Sums of squares for the gap of a qutrit chain with a matrix-product ground state

On an infinite chain with the states |0⟩, |1⟩, |2⟩, Ω has amplitudes ⋯A(s₁)A(s₂)⋯, where
A(0) = [[0,0,0], [1,0,0], [0,−2,0]]
A(1) = [[2,0,0], [0,−1,0], [0,0,2]]
A(2) = [[0,0,2], [0,0,0], [0,0,0]]
In H = Σhᵢ, each h projects 3 adjacent sites on the kernel of their density matrix in Ω. Bound the bulk gap Δ.

All bounds are rounded outwards (lower ones down, upper ones up). The percentage width comes from the printed bounds.

The entries of A(s₁)A(s₂)A(s₃) give the 3-site states that occur in Ω:
(1,1): 8|111⟩ − 4|200⟩
(1,2): −8|120⟩ + 4|201⟩ − 8|210⟩
(1,3): 8|112⟩ + 8|121⟩ + 8|211⟩
(2,1): 4|011⟩ − 2|101⟩ + |110⟩
(2,2): −4|020⟩ − |111⟩
(2,3): 4|012⟩ + 4|021⟩ − 2|102⟩
(3,1): −4|001⟩ + 2|010⟩ − 4|100⟩
(3,2): −2|011⟩ + 4|101⟩ − 8|110⟩
(3,3): −4|002⟩ + 8|111⟩
They span 9 of 27 dimensions. Products of length 3 span all 3×3 matrices and 4 sites have exactly 9 zero-energy states. So on any longer stretch those differ only by their end indices, and Ω is the infinite chain's only one. The range of h, split into the parts P that it does not mix, is the orthogonal complement, spanned by these orthogonal vectors (squared norms in brackets):
P₁: φ₁ = |000⟩ (1); φ₂ = |022⟩ (1); φ₃ = |122⟩ (1); φ₄ = |202⟩ (1); φ₅ = |212⟩ (1); φ₆ = |220⟩ (1); φ₇ = |221⟩ (1); φ₈ = |222⟩ (1)
P₂: φ₉ = |001⟩ − |100⟩ (2); φ₁₀ = |001⟩ + 4|010⟩ + |100⟩ (18)
P₃: φ₁₁ = 8|002⟩ − |020⟩ + 4|111⟩ + 8|200⟩ (145)
P₄: φ₁₂ = 2|011⟩ + 5|101⟩ + 2|110⟩ (33)
P₅: φ₁₃ = |012⟩ − |021⟩ (2); φ₁₄ = |012⟩ + |021⟩ + 4|102⟩ (18)
P₆: φ₁₅ = |112⟩ − |121⟩ (2); φ₁₆ = |112⟩ + |121⟩ − 2|211⟩ (6)
P₇: φ₁₇ = |120⟩ − |210⟩ (2); φ₁₈ = |120⟩ + 4|201⟩ + |210⟩ (18)

The transfer map E(X) = ΣA(s)XA(s)ᵀ is [[4,0,4], [1,1,0], [0,4,4]] on X₁₁,X₂₂,X₃₃, [[−2,0], [−2,−2]] on X₁₂,X₂₃ (likewise transposed) and 4 on X₁₃ (likewise transposed). From (x + 2)⁴(x − 4)²(x³ − 9x² + 24x − 32) = 0 its top eigenvalue is λ = 5.822, with left eigenvector L = diag(1, 1.822, 2.196) and right R = diag(1, 0.2074, 0.4554). The next in modulus is 4, so the correlation length is 2.66.

Upper bound. Superpose, with phases zˣ = e^(ikx), the states in which site x has B in place of A, where B(0) = 3e₁₂, B(1) = −4e₁₃, B(2) = 0 in matrix units eᵢⱼ. A term of H feels only the copies with B under it, and each φ with N ≠ 0 contributes (from unrounded λ, L and R, here and below):
φ | N = ⟨φ|BAA + zABA + z²AAB⟩ | tr(N†LNR)/‖φ‖²
φ₁ | 3ze₂₁ − 6z²e₃₂ | 32.7895
φ₉ | (−2−6z)e₁₁ + (−3z+3z²)e₂₂ + 8z²e₃₃ | 55.4002 + 8.59975 cos k
φ₁₀ | (2+6z)e₁₁ + (29z+21z²)e₂₂ + 8z²e₃₃ | 32.6859 + 26.8981 cos k
φ₁₁ | (−16−64z−64z²)e₁₃ | 26.5331 + 32.1614 cos k + 6.43227 cos 2k
φ₁₂ | (−2+2z+24z²)e₁₂ + (−16z+4z²)e₂₃ | 10.5082 − 2.66475 cos k − 0.603341 cos 2k
The sum 157.92 + 64.995 cos k + 5.8289 cos 2k, over λ³tr(LR) = 469.15, is the energy per site: 0.4876 at k = 0. Copies 0,1,2,3 sites apart overlap by 0.661, 0.485, 0.333, 0.229, and the Fourier sum of all overlaps is the squared norm per site, 3.762. So Δ ≤ 0.130. The single mode Σₓe^(ikx)(Oₓ − ⟨O⟩)Ω with O = |1⟩⟨2| and k = 0 gives 0.162. Optimizing B on 1, 2, 3, 4 sites (18, 54, 162, 486 parameters, 2 s) gives Δ ≤ 0.130, 0.124, 0.116, 0.115 at k = 0.

Lower bounds. Let εₘ be the least nonzero level of m consecutive terms with open ends. Terms more than 2 apart commute, so their products are ≥ 0, and ‖h‖ ≤ 1. Squaring the block and adding its translates, as Knabe did, then gives Δ ≥ (mεₘ − 2²)/(m − 2), which no length below makes positive. More flexibly, a semidefinite program makes Σᵢⱼhᵢhⱼ/(m − |i − j|) − γΣhᵢ/m + Y⊗1 − 1⊗Y ≥ 0 on the block, where Y acts on the excited states of m − 1 terms, within each class of strings that they connect. Over all translates Y cancels and only distant products are missing, so H² ≥ γH and Δ ≥ γ.
m | largest matrix | εₘ ≥ | unknowns in Y | γ | seconds
3 | 31 | 0.0709 | 218 | fails (≈ −0.12) | 0.1
4 | 90 | 0.0937 | 2115 | 0.0472 | 4
5 | 252 | 0.1097 | – | not run | 0.2

What mattered at m = 4. Each version of that inequality is limited by a worst block state (uncertified), whose products at distance 0, 1, … add up to about the best γ, in units of its energy. With Y = 0 it has 19, 31, 31, 19% of its energy on successive terms, whereas Y forces equal shares.
version | % of its energy in the leading parts of h | products by distance | γ
Y = 0 | P₃: 41, P₁: 30, P₂: 24, P₄: 3, the rest: 2 | 1.000, −0.775, −0.629, 0.013 | none
no products beyond distance 2 | P₂: 54, P₃: 20, P₁: 18, P₄: 5, the rest: 3 | 1.000, −0.402, −0.617 | none
full | P₂: 48, P₃: 28, P₁: 20, P₄: 3, the rest: 1 | 1.0000, −0.4022, −0.5947, 0.0442 | 0.0472
The best trial state puts 16, 55, 24, 3, 1, <1, 1% of its energy in P₁, P₂, P₃, P₄, P₅, P₆, P₇.

So 0.0472 ≤ Δ ≤ 0.115, a width of 59% of the upper bound. A ring of 9 sites has gap 0.113 (uncertified).